A strict-correlation bound on the ground state of five electrons hopping on 9 sites of a simple cubic lattice

A finite lattice model has five spin-½ electrons, at most two per site. The sites are A (1,1,0), B (0,1,1), C (1,1,1), D (0,2,1), E (0,0,2), F (1,0,2), G (0,1,2), H (1,1,2), J (0,2,2). The Coulomb pair energy 120/r is rounded to w = 120, 85, 69, 60, 54, 49 at squared distances r² = 1, 2, 3, 4, 5, 6. A pair on one site has w = 180. An attraction −w to each of B, H and J (−180 on the site itself) gives the rounded site energies v = A −194, B −350, C −309, D −309, E −230, F −243, G −360, H −350, J −350. With n_i counting the particles on site i, the Hamiltonian is Ĥ = T + Σ v_i n_i + W, where W is the total repulsion and T hops with amplitude −t = −50 along the bonds AC, BC, BD, BG, CH, DJ, EF, EG, FH, GH, GJ. E₀ is its lowest eigenvalue.

Bounds are rounded outwards (lower ones down, upper ones up). Gaps come from the printed numbers.

The pair energies are
    A   B   C   D   E   F   G   H   J
A 180  85 120  69  49  54  54  60  49
B     180 120 120  85  69 120  85  85
C         180  85  69  85  85 120  69
D             180  54  49  85  69 120
E                 180 120 120  85  60
F                     180  85 120  54
G                         180 120 120
H                             180  85
J                                 180

Upper bounds. Without hopping, a best configuration (list of occupied sites) is ABEHJ, with repulsion 85 + 49 + 60 + 49 + 85 + 85 + 85 + 85 + 60 + 85 = 728 and site energy −1474, so E₀ ≤ −746. A trial vector from diagonalizing 3024 states of least |S_z| gives E₀ ≤ −1129.87, with ⟨n⟩ = A 0.28, B 0.50, C 0.58, D 0.64, E 0.33, F 0.48, G 0.53, H 0.75, J 0.92 (rounding makes them total 5.01). Gaps are relative to the 383.87 that hopping gains.

Lower bounds. For any potential u, Ĥ = (T + Σ (v_i + u_i) n_i) + (W − Σ u_i n_i). The first part describes free fermions, and is at least the sum of its lowest filled levels, which are rounded down here. The second is classical, and is at least its minimum over the 882 configurations.
1. Take u = 0. The filled levels sum to −2·472.91 − 2·392.02 − 372.51 = −2102.37. The classical minimum is 678, at ADEFJ. So E₀ ≥ −1424.37 (gap 77%).
2. Take u = −v, which leaves bare hopping. The filled levels sum to −2·135.76 − 2·70.72 − 63.80 = −476.76. The classical minimum is 728 − 1474 = −746, at ABEHJ (tied with ABHJJ and BDFHJ). So E₀ ≥ −1222.76 (gap 24%).
3. Take the mean field of the trial occupations, Σ_{j≠i} w_ij ⟨n_j⟩ + 90⟨n_i⟩, rounded and shifted: u = (0, 140, 120, 93, 59, 56, 165, 126, 87). The filled levels sum to −2·346.80 − 2·291.83 − 259.51 = −1536.77. The classical minimum is 909 − 599 = 310, at CDFGG. So E₀ ≥ −1226.77 (gap 25%).
4. Maximize over u, which is Kohn–Sham theory with the strictly correlated functional, and round: u = (0, 162, 135, 115, 49, 62, 184, 176, 122). The filled levels sum to −2·322.10 − 2·264.63 − 248.77 = −1422.23. The classical minimum is 728 − 509 = 219, at ABEHJ (tied with ABGHJ, BCEHJ, BDFHJ, CDEHJ and CDFGJ). So E₀ ≥ −1203.23 (gap 19%).

Before u is rounded, mixtures of the free ground states and of the classical minima share one density, A 0.33, B 0.46, C 0.61, D 0.60, E 0.42, F 0.51, G 0.52, H 0.54, J 1.00 (uncertified; rounding makes them total 4.99). The determinant of the filled levels is itself a trial state, with energy at most −1110.6. The gap of 73.36 has two sources: the trial vector lies 14.83 above step 4's sum of levels and 58.53 above its classical minimum. Eight of the vector's likeliest configurations are
configuration | repulsion W | Σu | W − Σu above its minimum | probability
CDEHJ | 816 | 597 | 0 | 0.027
CDFHJ | 856 | 610 | 27 | 0.025
CDGHJ | 958 | 732 | 7 | 0.023
CDFGJ | 837 | 618 | 0 | 0.021
BDFHJ | 856 | 637 | 0 | 0.017
BCFHJ | 892 | 657 | 16 | 0.014
BCEHJ | 863 | 644 | 0 | 0.014
ADGHJ | 831 | 597 | 15 | 0.014

Changing the hopping, with u optimized anew and each gap relative to that hopping's gain:
t | E₀ ≥, with u = 0 | E₀ ≥, best u | E₀ ≤ | gap
2 | −1094.6 | −760.37 | −749.09 | 365%
8 | −1118.6 | −814.07 | −777.32 | 117%
20 | −1191.5 | −924.65 | −866.03 | 49%
50 | −1424.4 | −1203.23 | −1129.87 | 19%
80 | −1684.3 | −1484.15 | −1406.91 | 12%
200 | −2792.6 | −2620.02 | −2538.08 | 4.6%